A moment bootstrap for the extended Hubbard model on the chain at n = 1/4

Spin-½ electrons move on an infinite one-dimensional lattice. The bonds are j–(j+1). Each site has two bonds.

  H = Σ_bonds [−t T_ij + V n_i n_j] + Σ_sites U d_i,

with T_ij = Σ_σ (c†_iσ c_jσ + h.c.), n_i = n_i↑ + n_i↓ and d_i = n_i↑ n_i↓. Here t = 1, V = 0.5 and U = 4. There are n = 1/4 electrons per site, and e is the ground-state energy per site. Which families of operators raise the lower bound on e most?

Bounds on e are rounded outwards (lower ones down, upper ones up), and a tiny safety margin can shift even round values. Gaps and percentages come from the rounded bounds.

For any operators O_a, the matrix ⟨O_a† O_b⟩ is positive semidefinite. The expectation values (moments) of a ground state averaged over the symmetries of H obey this. So the least energy of all symmetric moments that do, and that have the given density, is a lower bound, which a sum of squares certifies. The equation of motion
  [c_1↑, H] = −[c_0↑ + c_2↑] + 4 n_1↓ c_1↑ + 0.5 [n_0 + n_2] c_1↑
suggests which O to try.

Positive density matrices on single bonds, kept throughout, give e ≥ −0.50001. At that optimum the amplitudes g = ⟨c†_i↑ c_j↑⟩ around a site have Σg² = 2 × 0.125² ≈ 0.031, within Pauli's limit ⟨n↑⟩(1 − ⟨n↑⟩) = 0.125 × 0.875 ≈ 0.109. Operators are taken from windows: those of radius 0 to 6, counted in bonds, around the site 0 hold 1, 3, 5, 7, 9, 11 and 13 sites. Taking as O every c_i and c†_i in the largest window gives −0.49061. That optimum has Σg² = 2 × 0.123² ≈ 0.030. The site is empty, spin up, spin down or doubly occupied with probabilities 0.750, 0.125, 0.125 and 0, for which Cauchy–Schwarz allows 0.125(√0.750 + √0)² ≈ 0.094. Adding b_iσ = (2n_i,−σ − 1)c_iσ gives −0.48747. With windows of radius 0, 1, 2, 3, 5 and 6 this bound is −0.50001, −0.50001, −0.50001, −0.50001, −0.48790 and −0.48747.

Upper bounds come from trial states. Uncorrelated sites, filled at random so as to minimize just the on-site terms, have energy 0.03125. A Hartree–Fock state (local spins up to 0.12, a net spin of 0.12 per site) gives e ≤ −0.44423. Matrix-product states of bond dimension 16, 40 and 100 give e ≤ −0.45343, −0.45393 and −0.45400. A gap is the distance from a lower bound to −0.45400, relative to the energy 0.03125 + 0.45400 = 0.48525 gained over the uncorrelated sites.

Each round now tries every remaining family and keeps the best. One-site operators fill the window of radius 6, and the others that of radius 5, which has 10 bonds. Here a pair i, j is a bond; l is two bonds from i; ñ_i = n_i − 1; S is the spin. Adjoints and all spin components are included. The 3-site ρ is the density matrix of the sites 0 1 2. A ground state also has ⟨[H, O]⟩ = 0, which is tried for number-conserving O of low degree whose equation needs no new moments. Each entry is the rise of the rounded lower bound, in percent of the distance 0.03347 from −0.48747 to the upper bound, and 0 stands for anything under 0.05.
family | new moments at first | round 1 | round 2 | round 3 | round 4 | round 5 | round 6
{n_i, n_i², S_i, c†_i c_j} | 109 | 9.4 | 4.6 | kept | kept | kept | kept
{c_i c_i, c_i c_j} | 39 | 0 | 0 | 0.5 | 0 | 0.7 | 0.5
ñ_i c_j | 68 | 16.4 | 2.8 | 8.0 | 2.6 | 4.1 | kept
S_i c_j | 92 | 35.6 | kept | kept | kept | kept | kept
c†_i c_j c_j | 68 | 0 | 0.2 | 4.9 | 1.1 | 1.9 | 0.7
S_i S_j | 26 | 0 | 0 | 0.2 | 0.1 | 2.0 | 0.7
ñ_i ñ_j | 10 | 0 | 0 | 2.0 | 0 | 2.0 | 0.5
S_i b_j | 92 | 34.9 | 0.2 | 0.6 | 0.2 | 0.1 | 0.3
c†_i c_l | 34 | 0 | 0 | 10.3 | 6.1 | kept | kept
3-site ρ | 47 | 0 | 0.9 | 12.5 | kept | kept | kept
⟨[H, O]⟩ = 0 | 0 | no equations | no equations | no equations | 0 | 0.1 | 0.1
Once {n_i, n_i², S_i, c†_i c_j} is in, the gain from 3-site ρ grows from 0.9% to 12.5%. Once {n_i, n_i², S_i, c†_i c_j} is in, the gain from c†_i c_l grows from 0% to 10.3%. Most of what S_i b_j offered in round 1 is also supplied by S_i c_j. Most of what ñ_i c_j offered in round 1 is also supplied by S_i c_j.

In the ladder each row adds to those above it. The last columns are some uncertified means at one optimum. Sums and limits use their unrounded values.
added | moments | largest matrix | seconds for this solve alone | lower bound | gap | T_ij | n_i n_j | S_i·S_j | Σg² | its Cauchy–Schwarz limit
bonds only | 10 | 4 | <0.1 | −0.50001 | 9.5% | 0.500 | 0.000 | 0.000 | 0.031 | 0.094
c_i | 21 | 13 | <0.1 | −0.49061 | 7.5% | 0.491 | 0.000 | 0.000 | 0.030 | 0.094
b_i | 43 | 26 | <0.1 | −0.48747 | 6.9% | 0.487 | 0.000 | 0.000 | 0.030 | 0.094
S_i c_j | 135 | 46 | 0.1 | −0.47556 | 4.4% | 0.477 | 0.002 | −0.001 | 0.028 | 0.097
{n_i, n_i², S_i, c†_i c_j} | 241 | 47 | 0.2 | −0.47403 | 4.1% | 0.477 | 0.003 | −0.002 | 0.028 | 0.097
3-site ρ | 273 | 47 | 0.3 | −0.46986 | 3.3% | 0.477 | 0.008 | −0.005 | 0.028 | 0.100
c†_i c_l | 358 | 65 | 0.5 | −0.46781 | 2.8% | 0.476 | 0.009 | −0.006 | 0.028 | 0.100
ñ_i c_j | 448 | 66 | 0.6 | −0.46645 | 2.6% | 0.475 | 0.010 | −0.006 | 0.028 | 0.100
c†_i c_j c_j | 571 | 86 | 1 | −0.46620 | 2.5% | 0.474 | 0.009 | −0.006 | 0.028 | 0.100
all the others at once | 938 | 106 | 2 | −0.46570 | 2.4% | 0.474 | 0.009 | −0.006 | 0.028 | 0.100

From the bound −0.46620 after round 6, leaving out {n_i, n_i², S_i, c†_i c_j} costs 0.00771; c†_i c_l costs 0.00259; c_i costs 0.00204; ñ_i c_j costs 0.00098; S_i c_j costs 0.00075; 3-site ρ costs 0.00054; c†_i c_j c_j costs 0.00025; b_i costs 0.00015.

The gap 0.01170 of the best bound splits among the terms of H by the difference of their uncertified means:
term | coefficient per site | mean in the bound | in the best trial state | part of the gap
d_i | 4 | 0.00099 | 0.00164 | 0.0026
T_ij | −1 | 0.47427 | 0.46769 | 0.0066
n_i n_j | 0.5 | 0.00921 | 0.01422 | 0.0025

Result: −0.46570 ≤ e ≤ −0.45400, a gap of 2.4%. The best mean-field energy found, −0.44423, is too high by 0.00977 to 0.02147.